Building the Kantorovich potential of four electrons on 13 sites of a square lattice

A finite lattice model has four electrons, at most two per site. The sites are A (1,0), B (4,0), C (5,0), D (0,1), E (1,1), F (2,1), G (3,1), H (4,1), J (5,1), K (2,2), L (4,2), M (2,3), P (4,3):

    A     B C
  D E F G H J
      K   L
      M   P

The Coulomb pair energy 60/r is rounded to w = 60, 42, 30, 27, 21, 20, 19, 17, 15, 15, 14, 13, 12, 12 at squared distances r² = 1, 2, 4, 5, 8, 9, 10, 13, 16, 17, 18, 20, 25, 26. A pair on one site has w = 90. The mean occupations are ρ = A 0.2, B 0.2, C 0.2, D 0.2, E 0.2, F 0.6, G 0.6, H 0.4, J 0.2, K 0.4, L 0.4, M 0.2, P 0.2. A plan is a mixture of configurations (lists of occupied sites) with these means, and V is the least mean repulsion of any plan. No quantum state with these occupations has less.

The pair energies are
   A  B  C  D  E  F  G  H  J  K  L  M  P
A 90 20 15 42 60 42 27 19 15 27 17 19 14
B    90 60 15 19 27 42 60 42 21 30 17 20
C       90 12 15 19 27 42 60 17 27 14 19
D          90 60 30 20 15 12 27 15 21 13
E             90 60 30 20 15 42 19 27 17
F                90 60 30 20 60 27 30 21
G                   90 60 30 42 42 27 27
H                      90 60 27 60 21 30
J                         90 19 42 17 27
K                            90 30 60 27
L                               90 27 60
M                                  90 30
P                                     90

Given any potential u on the sites, call a configuration's repulsion minus its sum of u its net energy. If c is the lowest of the 1651 net energies, averaging gives V ≥ c + Σ u_i ρ_i. Start from the potential of ρ less the one unit of charge nearest the site (its own first), rounded: u = A 66, B 80, C 60, D 55, E 81, F 109, G 116, H 106, J 72, K 96, L 89, M 70, P 68. The lowest is DFHP, with c = 139 − 55 − 109 − 106 − 68 = −199, so V ≥ −199 + 361.8 = 162.8.

If every lowest configuration has at most k electrons in a set S, but ρ(S) > k, raising u on S by δ gains δ(ρ(S) − k), until a fuller configuration ties. Each step scans many sets for an S with a large gain. It lists the configurations that are lowest, then one that ties with them soonest and its present net energy.
1. S = BCFGHJKL has ρ = 3 but gets 2 from DFHP. AGJK has 3 there, at 160 − 66 − 116 − 72 − 96 = −190, so δ = 9. Now u = (66, 89, 69, 55, 81, 118, 125, 115, 81, 105, 98, 70, 68), c = −217, V ≥ 171.8.
2. S = GHL has ρ = 1.4 but gets 1 from AGJK, BFLM, DFHP. CEGL has 2 there, at 160 − 69 − 81 − 125 − 98 = −213, so δ = 4. Now u = (66, 89, 69, 55, 81, 118, 129, 119, 81, 105, 102, 70, 68), c = −221, V ≥ 173.4.
3. S = FG has ρ = 1.2 but gets 1 from AGJK, BFLM, CEGL, DFHP. CFGL has 2 there, at 202 − 69 − 118 − 129 − 102 = −216, so δ = 5. Now u = (66, 89, 69, 55, 81, 123, 134, 119, 81, 105, 102, 70, 68), c = −226, V ≥ 174.4.
4. S = BEFGHK has ρ = 2.4 but gets 2 from AGJK, BFLM, CEGL, CFGL, DFHP. BEGL has 3 there, at 182 − 89 − 81 − 134 − 102 = −224, so δ = 2. Now u = (66, 91, 69, 55, 83, 125, 136, 121, 81, 107, 102, 70, 68), c = −230, V ≥ 175.2.
5. S = EFGHKM has ρ = 2.4 but gets 2 from AGJK, BEGL, BFKL, BFLM, CEGL, CFGL, DFHP. CFHM has 3 there, at 156 − 69 − 125 − 121 − 70 = −229, so δ = 1. Now u = (66, 91, 69, 55, 84, 126, 137, 122, 81, 108, 102, 71, 68), c = −232, V ≥ 175.6.
6. S = GHKLMP has ρ = 2.2 but gets 2 from AGJK, BEGL, BFKL, BFLM, CEGL, CFGL, CFHM, DFHP, EGJK. AGHK has 3 there, at 202 − 66 − 137 − 122 − 108 = −231, so δ = 1. Now u = (66, 91, 69, 55, 84, 126, 138, 123, 81, 109, 103, 72, 69), c = −234, V ≥ 175.8.

The lowest configurations can now be mixed into ρ, and such a plan attains the bound:
probability | configuration | repulsion | sum of u
0.2 | AGHK | 27 + 19 + 27 + 60 + 42 + 27 = 202 | 436
0.2 | BFLM | 27 + 30 + 17 + 27 + 30 + 27 = 158 | 392
0.2 | CFGL | 19 + 27 + 27 + 60 + 27 + 42 = 202 | 436
0.2 | DFHP | 30 + 15 + 13 + 30 + 21 + 30 = 139 | 373
0.2 | EGJK | 30 + 15 + 42 + 30 + 42 + 19 = 178 | 412
Hence V = 0.2·202 + 0.2·158 + 0.2·202 + 0.2·139 + 0.2·178 = 175.8, which is 141.24 below the mean field, ½Σ_ij w_ij ρ_i ρ_j = 317.04. Relative to that 141.24, the gap was 9.2% initially, 2.8% after step 1, 0.99% after step 3 and 0.14% after step 5.

Other starting points would have given:
trial potential | u, rounded | lowest | V ≥ | gap
zero | 0, 0, 0, 0, 0, 0, 0, 0, 0, 0, 0, 0, 0 | CDMP | 109 | 47%
the Hartree potential Σ_j w_ij ρ_j | 122, 142, 119, 106, 147, 187, 194, 178, 134, 168, 161, 124, 122 | EGHK | 168.6 | 5.1%
the Fermi–Amaldi potential, 3/4 of Σ_j w_ij ρ_j | 91, 107, 89, 79, 110, 140, 145, 134, 101, 126, 121, 93, 91 | CEGL, DFHP | 170.6 | 3.7%